A bound from hypervirial identities for a three-term power-law potential in three dimensions

(a) A particle in three dimensions has H = −∇² + V with V = 4r⁴ + r²/2 − 1/r (ħ²/2m = 1). E₀ is its lowest energy. Bound E₀ from below using only the relations between the moments of an eigenstate.
(b) As in (a), with V = 4r⁴ + r² − 1/r.
(c) As in (a), with V = 4r⁴ + 2r² − 1/r.

Bounds are rounded outwards (lower ones down, upper ones up). Gaps and percentages come from the rounded numbers as printed.

(a) The ground state has no node, so work among radial states. Here ∇²ψ = ψ″ + 2ψ′/r, with weight r².

In an eigenstate the commutator of H with rⁿ⁺¹ d/dr averages to zero. Eliminating ψ′² by the equation of motion leaves E⟨rⁿ⟩ = ⟨rⁿV + rⁿ⁺¹V′/(2n + 2)⟩ − (n(n − 1)/4)⟨rⁿ⁻²⟩. A combination of these reads E⟨w⟩ = ⟨wU⟩, and if its weight w(r) is positive then E ≥ inf U.

Here
  n = 1: E⟨r⟩ = ⟨8r⁵ + 3r³/4 − 3/4⟩
  n = 2: E⟨r²⟩ = ⟨20r⁶/3 + 2r⁴/3 − 5r/6 − 1/2⟩
  n = 3: E⟨r³⟩ = ⟨6r⁷ + 5r⁵/8 − 7r²/8 − 3r/2⟩
The weight w = r³ − 9r²/5 + 21r/25 = r(r − 9/10)² + 3r/100 gives wU = 6r⁷ − 12r⁶ + 1469r⁵/200 − 6r⁴/5 + 63r³/100 − 7r²/8 + 27/100, and
  r(25r² − 45r + 21)(U − 37/25) = 150r⁷ − 300r⁶ + 1469r⁵/8 − 30r⁴ − 85r³/4 + 1789r²/40 − 777r/25 + 27/4 = (r − 1/2)²[r(r − 5/6)²(150r² + 100r + 469/8) + (287/9)(r − 9/10)² + 23r/720 + 117/100] + 13r²/80 + 269r/3200 ≥ 0
so E₀ ≥ 37/25 = 1.48.

Upper bound. The mean energy of any trial state is at least E₀. The state ψ = e^(−a²r²/2) has ⟨rⁿ⁺²⟩/⟨rⁿ⟩ = (n + 3)/(2a²) and ⟨r⟩ = 2/(√π·a), and kinetic energy 3a²/2. So ⟨H⟩ = 3a²/2 + 15/a⁴ + 3/(4a²) − 2a/√π, which has a minimum near a = 1.74, and a = 7/4 gives E₀ ≤ 147/32 + 3840/2401 + 12/49 − 7/(2√π) < 4.464.

So 1.480 ≤ E₀ ≤ 4.464, a gap of 66% of the kinetic energy (4.50). Numerically (uncertified) E₀ ≈ 4.4367. On the same scale the lower bound misses it by 66%, and the upper by 0.61%.

(b) Here
  n = 1: E⟨r⟩ = ⟨8r⁵ + 3r³/2 − 3/4⟩
  n = 2: E⟨r²⟩ = ⟨20r⁶/3 + 4r⁴/3 − 5r/6 − 1/2⟩
  n = 3: E⟨r³⟩ = ⟨6r⁷ + 5r⁵/4 − 7r²/8 − 3r/2⟩
The weight w = r³ − 46r²/25 + 22r/25 = r(r − 23/25)² + 21r/625 gives wU = 6r⁷ − 184r⁶/15 + 829r⁵/100 − 184r⁴/75 + 33r³/25 − 7r²/8 + r/30 + 13/50, and
  r(25r² − 46r + 22)(U − 13/8) = 150r⁷ − 920r⁶/3 + 829r⁵/4 − 184r⁴/3 − 61r³/8 + 423r²/8 − 419r/12 + 13/2 = (r − 2/5)²[(r − 9/10)²(150r³ + 250r²/3 + 749r/12 + 2431/60) + 281r/48 + 45211/6000] + 23r/2500 + 407/9375 ≥ 0
so E₀ ≥ 13/8 > 1.62.

Upper bound. The state ψ = e^(−a²r²/2) has ⟨rⁿ⁺²⟩/⟨rⁿ⟩ = (n + 3)/(2a²) and ⟨r⟩ = 2/(√π·a), and kinetic energy 3a²/2. So ⟨H⟩ = 3a²/2 + 15/a⁴ + 3/(2a²) − 2a/√π, which has a minimum near a = 1.76, and a = 7/4 gives E₀ ≤ 147/32 + 3840/2401 + 24/49 − 7/(2√π) < 4.71.

So 1.62 ≤ E₀ ≤ 4.71, a gap of 67% of the kinetic energy (4.61). Numerically (uncertified) E₀ ≈ 4.685. On the same scale the lower bound misses it by 66%, and the upper by 0.54%.

(c) Here
  n = 1: E⟨r⟩ = ⟨8r⁵ + 3r³ − 3/4⟩
  n = 2: E⟨r²⟩ = ⟨20r⁶/3 + 8r⁴/3 − 5r/6 − 1/2⟩
  n = 3: E⟨r³⟩ = ⟨6r⁷ + 5r⁵/2 − 7r²/8 − 3r/2⟩
The weight w = r³ − 7r²/4 + 4r/5 = r(r − 7/8)² + 11r/320 gives wU = 6r⁷ − 35r⁶/3 + 89r⁵/10 − 14r⁴/3 + 12r³/5 − 7r²/8 − r/24 + 11/40, and
  r(20r² − 35r + 16)(U − 15/8) = 120r⁷ − 700r⁶/3 + 178r⁵ − 280r⁴/3 + 21r³/2 + 385r²/8 − 185r/6 + 11/2 = (r − 2/5)²[r(r − 4/5)²(120r² + 164r/3 + 298/5) + (704/25)(r − 11/10)² + 177r/250 + 1507/5000] + 3181r²/7500 + 136r/375 ≥ 0
so E₀ ≥ 15/8 > 1.87.

Upper bound. The state ψ = e^(−a²r²/2) has ⟨rⁿ⁺²⟩/⟨rⁿ⟩ = (n + 3)/(2a²) and ⟨r⟩ = 2/(√π·a), and kinetic energy 3a²/2. So ⟨H⟩ = 3a²/2 + 15/a⁴ + 3/a² − 2a/√π, which has a minimum near a = 1.80, and a = 7/4 gives E₀ ≤ 147/32 + 3840/2401 + 48/49 − 7/(2√π) < 5.20.

So 1.87 ≤ E₀ ≤ 5.20, a gap of 69% of the kinetic energy (4.82). Numerically (uncertified) E₀ ≈ 5.164. On the same scale the lower bound misses it by 68%, and the upper by 0.75%.